Bounds on the magnetization curve of the spin-1 Heisenberg antiferromagnet on the pendant-spin sodalite net, J = (3/4, 1)

Spins 1 sit on the infinite sodalite net with one extra site hanging from every site. Its 3D cell has twelve sites (A1 to A6, B1 to B6), and A4(0,0,−1) is A4 shifted by (0,0,−1) cells. Each cell's 18 bonds form two symmetry classes:
class 1, J₁ = 3/4: A1–A2, A1–A3, A1–A4(0,0,−1), A1–A6(0,1,0), A2–A3(−1,0,0), A2–A4, A2–A5(0,1,0), A3–A5(0,0,−1), A3–A6, A4–A5, A4–A6(−1,0,0), A5–A6 (making a connected net)
class 2, J₂ = 1: A1–B1, A2–B2, A3–B4, A4–B3, A5–B5, A6–B6 (to the pendant sites, making dimers)
H = Σ J Sᵢ·Sⱼ − h Σ Sᶻᵢ counts each bond once, with ħ = 1. Bound the ground-state energy per site e at every h ≥ 0, and the field h* at which all spins become polarized.

Decimal bounds and ranges are rounded outwards (lower ends down, upper ends up). Gaps come from the rounded bounds.

Let c₁, c₂ be the mean of ⟨S·S⟩ over each class, and m that of ⟨Sᶻ⟩, which by site letter is m = (1/2)m(A) + (1/2)m(B). Then e = (3/4)c₁ + (1/2)c₂ − hm. A piece with total spin T has Tᶻ ≤ T, so any rising line under its levels, plotted against T, is an operator inequality in Tᶻ. Averaged over the piece's symmetry copies, it holds for these means in any state. S₁, S₂, … are a piece's spins as listed, and a sum of spins shares its letter with its quantum number.

The bond A1–A2 has levels −2, −1, 1 at T = 0, 1, 2, so c₁ ≥ max[−2, 2m(A) − 2, 4m(A) − 3].
The bond A1–B1 likewise gives c₂ ≥ max[−2, m(A) + m(B) − 2, 2m(A) + 2m(B) − 3].
(a) On the square {A1, A5(0,1,0), A2, A6(0,1,0)} (opposite corners first), K = S₁+S₂, L = S₃+S₄ and T = K+L give K·L = (1/2)T(T+1) − (1/2)L(L+1) − (1/2)K(K+1). Its lowest level for each T is −6, −5, −3, 0, 4 at T = 0, 1, 2, 3, 4, and Tᶻ averages to 4m(A). So
  4c₁ ≥ max[−6, 4m(A) − 6, 8m(A) − 7, 12m(A) − 9, 16m(A) − 12].
(b) On the four-arm star {A1, A2, A3, A4(0,0,−1), A6(0,1,0)}, K = S₂+S₃+S₄+S₅ and T = S₁+K give S₁·K = (1/2)T(T+1) − (1/2)K(K+1) − 1. Its lowest level for each T is −2, −3, −4, −5, −1, 4 at T = 0, 1, 2, 3, 4, 5, and Tᶻ averages to 5m(A). So
  4c₁ ≥ max[−5, 20m(A) − 17, 25m(A) − 21].
(c) On the three-arm star {A1, A2, A3, B1}, K = S₂+S₃+S₄ and T = S₁+K give S₁·K = (1/2)T(T+1) − (1/2)K(K+1) − 1. Its lowest level for each T is −2, −3, −4, −1, 3 at T = 0, 1, 2, 3, 4, and Tᶻ averages to 3m(A) + m(B). So
  2c₁ + c₂ ≥ max[−4, 9m(A) + 3m(B) − 10, 12m(A) + 4m(B) − 13].

Minimizing e under these, with c₁ ≤ 1, c₂ ≤ 1, |m(A)| ≤ 1 and |m(B)| ≤ 1, gives a broken line:
h | optimal c₁, c₂ | optimal m(A), m(B) | e ≥
0 to 1/4 | −1, −2 | 3/8, −3/8 | −7/4
1/4 to 1 | −5/4, −3/2 | 1/4, 1/4 | −27/16 − (1/4)h
1 to 2 | −5/4, −1 | 1/4, 3/4 | −23/16 − (1/2)h
2 to 5 | −5/4, −1/2 | 1/4, 1 | −19/16 − (5/8)h
5 to 13/2 | −3/4, 0 | 1/2, 1 | −9/16 − (3/4)h
13/2 to 8 | 0, 1/2 | 3/4, 1 | 1/4 − (7/8)h
above 8 | 1, 1 | 1, 1 | 5/4 − h
As e is concave in h, and its slope is at least −1, only the corners need proof, each by a positive combination of the inequalities. For example:
  h = 0: e = (1/8)c₂ + (3/8)(2c₁ + c₂) ≥ −1/4 − 3/2 = −7/4
  h = 2: e = (1/2)(c₂ − 2m(A) − 2m(B)) + (3/4)c₁ ≥ −3/2 − 15/16 = −39/16
  h = 8: e = 3(−m(B)) + (3/4)(c₁ − 4m(A)) + (1/2)(c₂ − 2m(A) − 2m(B)) ≥ −3 − 9/4 − 3/2 = −27/4

Trial states give upper bounds. In the cone state the spins have azimuth 0° at A1, 180° at A2, 180° at A3, 0° at A4, 180° at A5, 0° at A6, 180° at B1, 0° at B2, 180° at B3, 0° at B4, 0° at B5, 180° at B6, advancing by 180°, 180° and 180° per cell along the axes, and one polar angle θ. So e ≤ −(5/4) sin²θ + (5/4) cos²θ − h cos θ, which is least at cos θ = (1/5)h, up to 1.
State 1 has all spins up: c₁ = 1, c₂ = 1 and m = 1, so e ≤ 5/4 − h.

The pieces are added one at a time below. Gaps are relative to 1.250, the size of the trial energy at h = 0. The last column is what the inequalities allow once e is at most the trial energy, before that is rounded.
h | e ≥ from bonds | with (a) | with (b) | with (c) | e ≤ | gap | m over its saturated value
0 | −2.500 | −2.125 | −1.938 | −1.750 | −1.250 (cone) | 40% | ≤ 0.60
2 | −3.000 | −2.625 | −2.438 | −2.438 | −1.650 (cone) | 63% | ≤ 0.85
4 | −4.000 | −3.688 | −3.688 | −3.688 | −2.850 (cone) | 67% | 0.30 to 0.98
6 | −5.250 | −5.063 | −5.063 | −5.063 | −4.750 (state 1) | 25% | 0.57 to 1.00

Above h = 8 the lower bound equals the polarized state's energy, so h* ≤ 8. The cone is lower than that state up to h = 5. Small tilts εu, with u = −6, 6, 6, −6, 6, −6, 1, −1, 1, −1, −1, 1 on A1, A2, A3, A4, A5, A6, B1, B2, B3, B4, B5, B6 and reversed with each step along the first, second or third axis, do better. As Σ(uᵢ − uⱼ)² is 1728 and 294 by class, they change a cell's energy by ε²/2 times hΣSᵢuᵢ² − ΣJSᵢSⱼ(uᵢ − uⱼ)² = 222h − 1590, which is negative for h < 265/37. So 7.162 ≤ h* ≤ 8.000.